An electron in an orthorhombic nanocrystal with 8 facets

In nm, the crystal is cut out by x + y ≤ 6 and y + z ≤ 7, with their images under all sign changes. Bound the lowest eigenvalue λ of the continuum −∇² with hard walls, and the confinement energy 38.1λ/m meV for an effective mass of m = 0.04 electron masses.

Bounds are rounded outwards (lower ones down, upper ones up). Gaps, percentages and energies in meV come from the printed bounds.

facet | copies | corners | area | distance from (0, 0, 0) | copies×area/distance
x + y = 6 | 4 | (6, 0, −7), (0, 6, −1), (0, 6, 1), (6, 0, 7) | 48√2 | 3√2 | 64
y + z = 7 | 4 | (−6, 0, 7), (6, 0, 7), (0, 6, 1) | 36√2 | 7√2/2 | 288/7

The volume is 384 + 336 = 720, and a ball of that volume has a lower level (Faber–Krahn), so λ ≥ 0.3192. A trial state that is constant on scaled copies of the surface gives λ ≤ π²Σ(area/distance)/(3×volume) ≈ π²×105.14/(3×720.00), at most 0.4805.

The section at height z or −z has the area S = 72 for 0 ≤ z ≤ 1 and 70 + 4z − 2z² for 1 ≤ z ≤ 7. By Faber–Krahn in the plane it costs at least V = (2.4048255…)²π/S, so the lowest level of −f″ + Vf is a lower bound. With each slab's least V, integrate −f″ + Vf = 0.324f downwards from f(7) = 0:

down to z | largest S | V ≥ | −f′/f
6.8 | 4.720 | 3.84 | 5.23
6.4 | 13.68 | 1.32 | 1.88
6 | 22.00 | 0.825 | 1.20
5.6 | 29.68 | 0.612 | 0.891
5.2 | 36.72 | 0.494 | 0.708
4.8 | 43.12 | 0.421 | 0.582
4.4 | 48.88 | 0.371 | 0.488
4 | 54.00 | 0.336 | 0.412
3.6 | 58.48 | 0.310 | 0.349
3.2 | 62.32 | 0.291 | 0.295
2.8 | 65.52 | 0.277 | 0.247
2.4 | 68.08 | 0.266 | 0.203
2 | 70.00 | 0.259 | 0.164
1.6 | 71.28 | 0.254 | 0.127
1.2 | 71.92 | 0.252 | 0.094
0.8 | 72.00 | 0.252 | 0.062
0.4 | 72.00 | 0.252 | 0.033
0 | 72.00 | 0.252 | 0.0037

With no node and f still growing at the middle, λ ≥ 0.324. Among states even under x → −x, y → −y and z → −z, Liu's Crouzeix–Raviart bound (9276 faces) puts the first two levels above 0.354 and 0.885. Given the second, Lehmann–Goerisch turns each Ritz upper bound into a lower one, here with polynomials on 39 tetrahedra:

degree | functions | lower | upper | gap/upper | time
2 | 56 | 0.369 | 0.380 | 2.9% | 10 ms
3 | 183 | 0.37347 | 0.37369 | 0.059% | 20 ms
4 | 428 | 0.373556 | 0.373585 | 0.0078% | 40 ms
6 | 1428 | 0.3735690 | 0.3735719 | 0.00078% | 0.2 s

With 0.3735690 ≤ λ ≤ 0.3735719, the energy is 355.824 to 355.828 meV, of which Faber–Krahn proves 85% and the slices 87%. The lowest level that is odd under x → −x lies in [0.76912, 0.76930], by the same method, so it is 376.75 to 376.94 meV higher. The lowest level that is odd under y → −y lies in [0.84032, 0.84060], by the same method, so it is 444.57 to 444.85 meV higher. The lowest level that is odd under z → −z lies in [0.642738, 0.642833], by the same method, so it is 256.38 to 256.48 meV higher.